A waveguide of width 4 with two bulges

x | 0 | 2 | 6 | 10 | 11 | 13 | 15 | 18
ceiling | 4 | 2 | 4 | 7 | 4 | 4 | 6 | 4
floor | 0 | 0 | 0 | 0 | 0 | 0 | 0 | 0

Two hard walls run straight between these heights, and level beyond them. Bound the eigenvalues λₙ of −∇² below the continuum.

Bounds are rounded outwards (lower ones down, upper ones up), and all levels with the potential V are rounded down. Gaps and percentages come from the printed numbers.

The continuum's edge is π²/16 = 0.6168503. A cross-section of width w costs at least V = π²/w², so the lowest level of −f″ + Vf is a lower bound. Trial states f(x) times the local transverse ground state instead see W = V + (π²(a² + ab + b²)/3 + (a − b)²/4)/w², where a and b are the floor's and ceiling's slopes. So every level of −f″ + Wf is an upper bound (Born–Huang).

x | w | a, b | Ww²
0 to 2 | 4 to 2 | 0, −1 | 4π²/3 + 1/4 = 13.41
2 to 6 | 2 to 4 | 0, 1/2 | 13π²/12 + 1/16 = 10.75
6 to 10 | 4 to 7 | 0, 3/4 | 19π²/16 + 9/64 = 11.86
10 to 11 | 7 to 4 | 0, −3 | 4π² + 9/4 = 41.73
11 to 13 | 4 | 0, 0 | π² = 9.870
13 to 15 | 4 to 6 | 0, 1 | 4π²/3 + 1/4 = 13.41
15 to 18 | 6 to 4 | 0, −2/3 | 31π²/27 + 1/9 = 11.44

At the energy edge − κ², the solution that decays on the left starts with f′/f = κ. By Sturm, a level lies lower exactly if f has a node or ends with f′/f < −κ. In unit steps, integrate with each step's least V at κ = 0.49, and with its largest W at κ = 0. The integration carries unrounded values.

to x | w there | least V | f′/f | largest W | f′/f
1 | 3 | 0.617 | 0.490 | 1.490 | 0.685
2 | 2 | 1.097 | 0.769 | 3.352 | 1.605
3 | 5/2 | 1.579 | 1.054 | 2.689 | 1.448
4 | 3 | 1.097 | 0.883 | 1.721 | 1.092
5 | 7/2 | 0.806 | 0.709 | 1.195 | 0.822
6 | 4 | 0.617 | 0.562 | 0.878 | 0.605
7 | 19/4 | 0.437 | 0.401 | 0.741 | 0.458
8 | 11/2 | 0.326 | 0.248 | 0.526 | 0.247
9 | 25/4 | 0.253 | 0.094 | 0.392 | 0.003
10 | 7 | 0.201 | −0.084 | 0.304 | −0.346
11 | 4 | 0.201 | −0.296 | 2.608 | 1.159
12 | 4 | 0.617 | −0.102 | 0.617 | 0.537
13 | 4 | 0.617 | 0.133 | 0.617 | 0.349
14 | 5 | 0.395 | 0.134 | 0.838 | 0.419
15 | 6 | 0.274 | 0.024 | 0.536 | 0.235
16 | 16/3 | 0.274 | −0.080 | 0.402 | 0.003
17 | 14/3 | 0.347 | −0.120 | 0.525 | −0.091
18 | 4 | 0.453 | −0.051 | 0.715 | 0.005

The first ends above −0.49 with no node, so no level is below 0.3767. The second fails to show binding. These and finer steps give these levels, where with V only the first is a bound:

step | levels with V | with W
1 | 0.3868, 0.4775 | unbound
1/4 | 0.4224, 0.5092 | 0.5822
1/32 | 0.4352, 0.5200 | 0.5680

Cutting off a lead 1.5 widths down with a Robin wall of coefficient κ leaves a tail that costs at least its threshold minus κ². So λₙ is at least the smaller of that and the cut region's n-th level, which finite elements bound by Lehmann–Goerisch. The same functions, with tails that decay at the rate κ, give upper bounds. Binding is the edge minus the upper bound.

n | κ | lower | upper | binding/edge | gap/binding
1 | 0.3367 | 0.503319 | 0.503389 | 18.4% | 0.062%
2 | 0.2243 | 0.566495 | 0.566509 | 8.16% | 0.028%

Neumann cuts at x = 0 and 18 leave level 3 at or above 0.8545, so exactly two levels lie below the edge. Of the binding energies of the first two, in steps of 1/32, V gives 160% and 192%, and W gives 43% and nothing.